A renormalized lower bound for a spin-½ chain with XX, XZ and YY terms

Each site n ∈ ℤ has a spin ½, with Pauli matrices Xₙ, Yₙ, Zₙ, and

H = Σₙ [−XₙXₙ₊₁ + 0.75 XₙZₙ₊₁ + 0.5 YₙYₙ₊₁].

Bound the ground-state energy per site, e, by consistent marginals that a matrix-product tensor compresses.

Bounds are rounded outwards (lower ones down, upper ones up). Gaps come from the printed numbers.

Take the matrix-product state with A(↑) = [[8, 2], [2, −1]] and A(↓) = [[−6, 2], [2, 1]]. On the entries 11, 12, 22 of a symmetric M, its transfer map M → ΣAMAᵀ is [[100, 8, 8], [4, −6, 0], [8, 0, 2]], with leading eigenvalue 100.95. Contracting with the fixed point [[0.925, 0.035], [0.035, 0.075]] (shown rounded) on both sides gives ⟨XₙXₙ₊₁⟩ = 0.8890, ⟨XₙZₙ₊₁⟩ = −0.2525 and ⟨YₙYₙ₊₁⟩ = −0.1568, so e ≤ −1.1567. Bond dimension χ = 32 gives e ≤ −1.15740. The best product state found has −1.12500, which puts the correlation energy at about 0.03240. Gaps to −1.15740, in brackets below, are fractions of that.

Minimizing the energy over density matrices of a window whose left and right marginals agree gives e ≥ −1.75001 on 2 sites (18×), −1.189 on 3 (98%), −1.189 on 4 (98%), −1.1631 on 5 (18%), −1.1631 on 6 (18%) and −1.1587 on 7 (4.0%), the last in 1 s.

Beyond six sites, keep only ω = (1⊗W⊗1)ρ(1⊗W⊗1)ᵀ, of side 4χ², where W sends the inner spins to the product of their matrices: ↑↑ → [[68, 14], [14, 5]], ↑↓ → [[−44, 18], [−14, 3]], ↓↑ → [[−44, −14], [18, 3]], ↓↓ → [[40, −10], [−10, 5]], and so on. If R and L multiply in one more spin's matrix on the right and on the left, the next length's ω′ ⪰ 0 has tr_right ω′ = (1⊗R)ω(1⊗R)ᵀ and tr_left ω′ = (L⊗1)ω(L⊗1)ᵀ. The true state meets all these conditions whatever the tensor, so each entry below is a lower bound on e. A column ends when it stalls, closes the gap or reaches a preset length.

sites | side of ρ | the tensor above | a χ = 3 tensor with energy −1.15737 | a χ = 4 tensor with energy −1.15740
8 | 256 | −1.1606 (9.9%), 0.2 s | −1.1587 (4.0%), 0.5 s | −1.1587 (4.0%), 2 s
12 | 4096 | −1.1605 (9.6%), 0.3 s | −1.15833 (2.9%), 1 s | −1.15822 (2.5%), 11 s
16 | 65536 | not run | −1.15822 (2.5%), 2 s | −1.15806 (2.0%), 17 s
24 | 2²⁴ | not run | −1.15815 (2.3%), 3 s | −1.15796 (1.7%), 33 s
32 | 2³² | not run | −1.15809 (2.1%), 5 s | not run

Compression leaves a gap of 0.00056 at best in this table, 2.3 times smaller than the 0.00130 of seven full sites. A random χ = 2 tensor gives −1.1591 (5.2%) on 12 sites, which beats the tensor above there. Altogether −1.15796 ≤ e ≤ −1.15740. The lower bound comes from the table's entry for 24 sites and χ = 4, and the upper from the state with χ = 32, by separate certificates that are not printed.

uncertified mean | optimum on 24 sites, χ = 4 | a trial state of large χ
XₙXₙ₊₁ | 0.8076 | 0.8885
XₙZₙ₊₁ | −0.2852 | −0.2408
YₙYₙ₊₁ | −0.2730 | −0.1766